When does the tail 1/r⁶ + 1/r⁸ + 1/r¹⁰ outside a hard core first bind in the s wave? Pointwise and averaged bounds

Take H = −∇² − g v(r) (ħ = 1, mass ½) in the continuum in three dimensions, with v(r) = 1/r⁶ + 1/r⁸ + 1/r¹⁰ outside a hard core at r = 1, where the wavefunction vanishes. Bound states with ℓ = 0 appear at g = g₁, g₂, …. Write the radial function at zero energy as f/r, and bound g₁ by iterating from f₀ = 1. Compare the start 1 − 1/r², and the case of ℓ = 1.

Bounds are rounded outwards (lower ones down, upper ones up), and Temple's parameter ρ is rounded down. Errors and gaps come from the printed numbers.

Let h = Gf be the bounded solution of −h″ = v f with h(1) = 0. G has a positive kernel and eigenvalues 1/gⱼ, so g₁ lies between the extremes of f/Gf for any positive f (Collatz–Wielandt). Put fₙ₊₁ = Gfₙ.

v f₀ = 1/r⁶ + 1/r⁸ + 1/r¹⁰
f₁ = 221/2520 − 1/(20r⁴) − 1/(42r⁶) − 1/(72r⁸)
f₀/f₁ has its minimum 1/(221/2520) = 2520/221 ≈ 11.403 at r = ∞, and diverges at r = 1. Indeed f₀ − (2520/221)f₁ = z⁴(126 + 60z² + 35z⁴)/221 ≥ 0, with z = 1/r. Then f₂, f₃ and f₄ are found in the same way, but not written out.

G is symmetric, so aᵢ₊ⱼ = ∫₁^∞ v fᵢ fⱼ dr depends only on i + j, and each aₖ/aₖ₊₁ is a Rayleigh quotient above g₁.
a₀ = 1/5 + 1/7 + 1/9 = 143/315 ≈ 0.4539683
a₁ = 221/12600 + 221/17640 + 19/4536 − 31/4620 − 17/2520 − 19/7560 − 1/1224 = 324167/18555075 ≈ 0.01747053, a₀/a₁ = 8423415/324167 ≈ 25.98480
a₂ ≈ 0.00093439514, a₁/a₂ ≈ 18.69715
a₃ ≈ 0.000052072053, a₂/a₃ ≈ 17.94427
a₄ ≈ 2.9243744×10⁻⁶, a₃/a₄ ≈ 17.80622

Temple's inequality needs a number ρ ≤ g₂. Here Tr G = ∫₁^∞ r v (1 − 1/r) dr = 221/2520 ≈ 0.087698, so g₁ ≤ a₁/a₂ ≤ 18.7 gives g₂ ≥ 1/(221/2520 − 1/18.7) ≥ 29.2. With ρ = 29.2, g₁ ≥ (ρaₖ₊₁ − aₖ)/(ρaₖ₊₂ − aₖ₊₁) if the numerator is positive, and k = 0 gives about 0.0561712/0.00981381. The row for fₙ gives the extremes of fₙ₋₁/fₙ, and then Temple's lower and Rayleigh's upper bound from the unrounded moments up to a₂ₙ, each pair with its relative gap.

iterate | least ratio | greatest | gap/g₁ | Temple | Rayleigh | gap/g₁
f₁ | 11.4 | none | open | 5.7 | 18.70 | 73%
f₂ | 15.8 | 26.0 | 57% | 17.59 | 17.807 | 1.2%
f₃ | 17.26 | 18.70 | 8.1% | 17.7611 | 17.7710 | 0.056%
f₄ | 17.64 | 17.95 | 1.7% | 17.76876 | 17.769260 | 0.0028%

A validated node count gives 17.7691680 < g₁ < 17.7691681, and g₂ ≈ 78.81. Measured from the middle of that interval, the last step divided the least ratio's error by 3.9 and Rayleigh's by 20. Knowing g₂ ≥ 78.8 would raise Temple's bound at f₂ to 17.7659, and cut its error from 1.0% to 0.018%.

Starting instead from f₀ = 1 − 1/r²:
v f₀ = 1/r⁶ − 1/r¹²
f₁ = 9/220 − 1/(20r⁴) + 1/(110r¹⁰)
f₀/f₁ has an interior minimum just above 16.7 at r ≈ 1.2, and has its maximum 1/(9/220) = 220/9 ≈ 24.444 at r = ∞.
v f₁ = 9/(220r⁶) + 9/(220r⁸) − 1/(110r¹⁰) − 1/(20r¹²) − 1/(20r¹⁴) + 1/(110r¹⁶) + 1/(110r¹⁸) + 1/(110r²⁰)
f₂ = 1723793/775975200 − 9/(4400r⁴) − 3/(3080r⁶) + 1/(7920r⁸) + 1/(2200r¹⁰) + 1/(3120r¹²) − 1/(23100r¹⁴) − 1/(29920r¹⁶) − 1/(37620r¹⁸)
f₁/f₂ has an interior minimum just above 17.46 at r ≈ 1.06, and has its maximum (9/220)/(1723793/775975200) = 31744440/1723793 ≈ 18.415 at r = ∞.
a₀ = 1/5 − 1/7 − 1/11 + 1/13 = 216/5005 ≈ 0.04315684
a₁ = 9/1100 − 1/180 − 9/2420 + 13/3300 − 1/2310 = 92/38115 ≈ 0.002413748, a₀/a₁ = 5346/299 ≈ 17.87960
a₂ ≈ 0.0001356830, a₁/a₂ ≈ 17.78961
So a₁/a₂ gives g₁ ≤ 17.790, an error of 0.12% instead of 5.2%, and f₁/f₂ lies between 17.46 and 18.42, a gap of 5.4% instead of 57%.

For ℓ = 1, the radial function is f/r², −h″ + 2h′/r = v f with h(1) = 0, and aᵢ₊ⱼ = ∫₁^∞ v fᵢ fⱼ dr/r². From f₀ = 1:
v f₀ = 1/r⁶ + 1/r⁸ + 1/r¹⁰
f₁ = 1091/16632 − 1/(28r⁴) − 1/(54r⁶) − 1/(88r⁸)
f₀/f₁ has its minimum 1/(1091/16632) = 16632/1091 ≈ 15.245 at r = ∞, and diverges at r = 1. Indeed f₀ − (16632/1091)f₁ = z⁴(594 + 308z² + 189z⁴)/1091 ≥ 0, with z = 1/r. Then f₂ is found in the same way, but not written out.
a₀ = 1/7 + 1/9 + 1/11 = 239/693 ≈ 0.3448773
a₁ = 1091/116424 + 1091/149688 + 71/26136 − 41/9828 − 1091/249480 − 71/40392 − 1/1672 ≈ 0.0084752629, a₀/a₁ ≈ 40.69223
a₂ ≈ 0.00030222637, a₁/a₂ ≈ 28.04276
a₃ ≈ 0.000011373808, a₂/a₃ ≈ 26.57214
a₄ ≈ 4.3310312×10⁻⁷, a₃/a₄ ≈ 26.26120
Tr G² ≈ 0.0016021 and g₁ ≤ a₁/a₂ ≤ 28.05 allow ρ = 54.9. Temple's quotient at f₂ is about 0.000322196/0.0000124036, so the moments give 25.97 ≤ g₁ ≤ 26.27, while f₁/f₂ lies between 22.2 and 40.7. These gaps are 1.1% and 71% of the node count's g₁ ≈ 26.16.